Zero-range trimers of two identical ¹³³Cs bosons and one ⁸⁷Sr atom

Two identical ¹³³Cs bosons and one ⁸⁷Sr atom are at rest in the continuum, with orbital angular momentum L = 0. Units are such that ħ²/2m = 87/133 and 1. The ¹³³Cs–⁸⁷Sr and ¹³³Cs–¹³³Cs pairs have zero-range s-wave forces, which act only while the third particle's wave number q is below Λ = 1. The scattering length is a₁ = −20, −200, −1000, ∞, 5000, 300 or 10 for the first, with a₂ = −10. Enclose the trimers' energies E = −B.

Bounds and ranges are rounded outwards (lower ends down, upper ends up), with λ and each entry of Schur's maximum rounded up. Percentage excesses come from the printed bounds.

Counting levels. Below the dimer threshold, the number of levels under −B equals the number of eigenvalues above 1 of the Skorniakov–Ter-Martirosian kernel K(q, q′) on 0 < q < Λ (Birman–Schwinger). With k = ħ²/2m, a pair ij and its spectator l have kinetic energy κp² + νq², where κ = kᵢ + kⱼ and ν = kₗ + kᵢkⱼ/κ, and d(q) is the pair's inverse scattering amplitude. Passing a particle k from a pair κ to a pair κ′ contributes w/(π sin φ) times the Legendre function Q₀(z) = artanh(1/z), where sin φ = k/√(κκ′) and w counts the exchanges:
¹³³Cs–⁸⁷Sr has κ = 220/133 and ν ≈ 1.050, so d₁(q) = √(0.6345q² + 0.6045B) − 1/a₁;
¹³³Cs–¹³³Cs has κ = 174/133 and ν ≈ 1.327, so d₂(q) = √(1.014q² + (133/174)B) − 1/a₂;
w = 1 and sin φ ≈ 0.6045 give K₁₁ ≈ 0.5265 Q₀[((220/133)q² + (220/133)q′² + B)/(2qq′)]/√(d₁(q) d₁(q′));
w = √2 and sin φ ≈ 0.4447 give K₁₂ ≈ 1.012 Q₀[((174/133)q² + (220/133)q′² + B)/((174/133)qq′)]/√(d₁(q) d₂(q′)).
K is symmetric, and its other blocks vanish. These decimals are rounded, and everything is calculated from the unrounded κ, ν and sin φ.

Scale invariance. At B = 1/a = 0 and without the cut-off, each block multiplies q^(is − 1/2) by 2w sinh(φs)/[s sin 2φ cosh(πs/2)], with q measured in units of √κ. At s = 0 these form the matrix [1.3481, 1.6362; 1.6362, 0], whose top eigenvalue is at most λ = 2.444. It falls to 1 at s₀ ∈ [1.01623, 1.01624], so when every a is infinite there is an Efimov tower, with energy ratios tending to exp(2π/s₀) ≈ 484. Since Q₀ is positive and falls as B grows, Schur's test rules out levels below −B if d(q) ≥ λq√(ν/κ) for all q < Λ. Take a₁ = ∞. The worst q is Λ, so B ≤ max of κ(λΛ√(ν/κ) + 1/a)² − νΛ², that is of 5.22 and 5.97.

Sharper tests. A trace of K² or K⁴ below 1 also excludes levels. For two-sided bounds, K is interpolated at n Gauss points on each of about 6 panels (more at shallower depths). Analyticity bounds the error in the Hilbert–Schmidt norm by a δ ∝ 3⁻ⁿ, and no eigenvalue moves by more. For the lowest level:
test | B ≥ | B ≤ | its excess over the best lower bound | time
Schur's test | – | 5.97 | 15925% | <0.01 s
tr K² < 1 | – | 0.0584 | 57% | 0.06 s
tr K⁴ < 1 | – | 0.038705 | 3.9% | 0.08 s
n = 7, δ ≈ 0.061 | 0.015 | 0.056 | 50% | 0.2 s
n = 10, δ ≈ 0.0023 | 0.0366 | 0.0379 | 1.7% | 0.1 s
n = 14, δ ≈ 2.8×10⁻⁵ | 0.037247 | 0.037262 | 0.021% | 0.1 s
n = 19, δ ≈ 1.2×10⁻⁷ | 0.03725422 | 0.03725439 | 0.00046% | 0.2 s
At that level K's largest eigenvalues in size are about 1.000, −0.410, 0.215, −0.082 and 0.046; all but the 1 are slack in the traces. The leading eigenvector is 71% ¹³³Cs–⁸⁷Sr and 29% ¹³³Cs–¹³³Cs. As the depth below threshold shrinks, the three highest eigenvalues rise (uncertified; the trace runs over all, unrounded):
depth | first | second | third | tr K²
4 | 0.0645 | 0.00043 | 3.9×10⁻⁶ | 0.004963
0.4 | 0.4475 | 0.0329 | 0.00273 | 0.2384
0.04 | 0.9860 | 0.2081 | 0.0439 | 1.188
0.004 | 1.332 | 0.4619 | 0.1514 | 2.310
0.0004 | 1.504 | 0.6850 | 0.2910 | 3.191
4×10⁻⁶ | 1.612 | 0.9676 | 0.5594 | 4.366
4×10⁻⁸ | 1.630 | 1.113 | 0.7704 | 5.295

The spectrum, with n = 19 (14 for the last column) and up to five levels. Depths are measured from the threshold.
a₁ | threshold B | depths of the levels | any other is shallower than
−20 | 0 | [0.01954, 0.01955] | 1×10⁻⁹
−200 | 0 | [0.03527, 0.03528] | 1×10⁻⁹
−1000 | 0 | [0.03685, 0.03686] | 1×10⁻⁹
∞ | 0 | [0.03725, 0.03726]; [1.795×10⁻⁶, 1.796×10⁻⁶] | 1×10⁻⁹
5000 | 6.617×10⁻⁸ | [0.03733, 0.03734]; [3.019×10⁻⁶, 3.020×10⁻⁶]; [4.504×10⁻⁹, 4.505×10⁻⁹] | 1×10⁻⁹
300 | 1.838×10⁻⁵ | [0.03857, 0.03858]; [2.617×10⁻⁵, 2.618×10⁻⁵] | 2×10⁻⁹
10 | 0.01654 | [0.07019, 0.07020] | 2×10⁻⁶
At a₁ = −20, −200 and −1000 the trimer is Borromean, as no pair binds.